Vibrational levels v = 0 to 5 of ²⁰⁶Pb¹⁹F

The ²Π state of ²⁰⁶Pb¹⁹F, not rotating and with electron spin ignored, is modelled in cm⁻¹ on the whole line by

H = −2.481 d²/dx² + V, V = 25970y² − 200y³ + 1900y⁴ + 1500y⁵ + 1400y⁶, y = 1 − e⁻ˣ < 1.

Here x = 1.6(r − 2.072) for a bond length r in Å, and the reduced mass 17.394 u gives the kinetic coefficient K = 2.481. V was fitted to B3LYP/def2-TZVPP energies from 1.85 to 2.42 Å (rms error 0.2 cm⁻¹ about its unrounded minimum) and made to keep a single well outside that range; the rounded numbers define H.

Enclose the eigenvalues E₀ < … < E₅. Could a single Morse curve have these 6 levels? All claims are about this model, not about experiment.

Bounds, including derived ones and any figure marked "at least", are rounded outwards (lower ones down, upper ones up). Unless stated otherwise, widths and differences come from the printed numbers.

A lower bound on E₅ from a trial function needs one on E₆ first. The Morse curve M = 26200y² − 9 lies under V, since V − M ≈ 9 − 230y² − 200y³ + 1900y⁴ + 1500y⁵ + 1400y⁶ is never negative for y ≤ 1 (Sturm's theorem). Its levels, 509.9106(v + ½) − 2.481(v + ½)² − 9, are lower bounds by the min–max principle: E₀ ≥ 245.3, E₁ ≥ 750.2, E₂ ≥ 1250.2, E₃ ≥ 1745.2, E₄ ≥ 2235.3, E₅ ≥ 2720.4 and E₆ ≥ 3200.5.

As trial functions take φ_v = exp(−(102.19 − v)x − 102.7e⁻ˣ) L_v^(204.38 − 2v)(205.4e⁻ˣ), with L a Laguerre polynomial. They are the eigenfunctions of a Morse curve close to 26168(y − 9.74×10⁻⁵)², and their mean energies ε and variances σ² are rational. Kato's inequalities, ε − σ²/(β − ε) ≤ E_v ≤ ε + σ²/(ε − α) for E_(v−1) ≤ α < ε < β ≤ E_(v+1), pass each level's best bound so far to its neighbour. Going down, the first step is 2725.46764 − 10.559/(3200.5 − 2725.46764) for E₅. Going up from E₀ ≤ 253.3468, the first step is 756.55865 + 1.780/503.21185 for E₁.

v | ε | σ² | lower | upper
0 | 253.34673 | 1.017 | 253.3447 | 253.3468
1 | 756.55865 | 1.780 | 756.5550 | 756.5622
2 | 1255.34414 | 3.001 | 1255.3380 | 1255.3502
3 | 1749.73634 | 3.851 | 1749.7284 | 1749.7442
4 | 2239.76722 | 5.2978 | 2239.7563 | 2239.7781
5 | 2725.46764 | 10.559 | 2725.4454 | 2725.4894

Lehmann's method uses all functions at once: if (H − λ)(H − 3200.5) is negative on a j-dimensional space, at least j levels lie between λ and 3200.5, and as at most 6 lie below that, E_(6−j) > λ. Take exp(−(97.19 + k)x − 102.7e⁻ˣ) for k = 0, …, N − 1, which span φ₀ to φ₅ at N = 6. With Ritz values from above, the widths, in parts per million of the fundamental (503.2 cm⁻¹), are as follows. The first row is the table above, and the others are taken before rounding. Only the first row's time includes optimizing the exponents.

functions | E₀ | E₁ | E₂ | E₃ | E₄ | E₅ | time
one each | 4.2 | 14 | 24 | 31 | 43 | 87 | 500 ms
N = 6 | 0.0013 | 0.062 | 0.73 | 2.8 | 8.3 | 42 | 10 ms
N = 10 | <0.001 | <0.001 | <0.001 | <0.001 | 0.0012 | 3.7 | 10 ms
N = 14 | <0.001 | <0.001 | <0.001 | <0.001 | <0.001 | <0.001 | 20 ms

Combining the same 6 functions divides the width by 3200 for E₀, and by 2.1 for E₅. For v = 3, ε is provably below E_v (by 0.00021), so the mean alone would have been a false upper bound. The best of these enclosures for ²⁰⁶Pb¹⁹F, rounded outwards, are:

v | E_v | E_v − 2E_(v−1) + E_(v−2)
0 | [253.34574, 253.34575] | –
1 | [756.55700, 756.55701] | –
2 | [1255.34340, 1255.34341] | [−4.42488, −4.42484]
3 | [1749.73655, 1749.73656] | [−4.39327, −4.39323]
4 | [2239.76634, 2239.76635] | [−4.36338, −4.36334]
5 | [2725.46099, 2725.46100] | [−4.33516, −4.33512]

A Morse spectrum has equal second differences, so these levels are not one. Extrapolating it from the lowest three gives 10E₂ − 15E₁ + 6E₀ for v = 5. That lies in [2725.15329, 2725.15360], and is too low by at least 0.30 cm⁻¹.

Gaps and ratios use the printed bounds unless stated. Intermediate decimals and uncertified values are each rounded from full precision.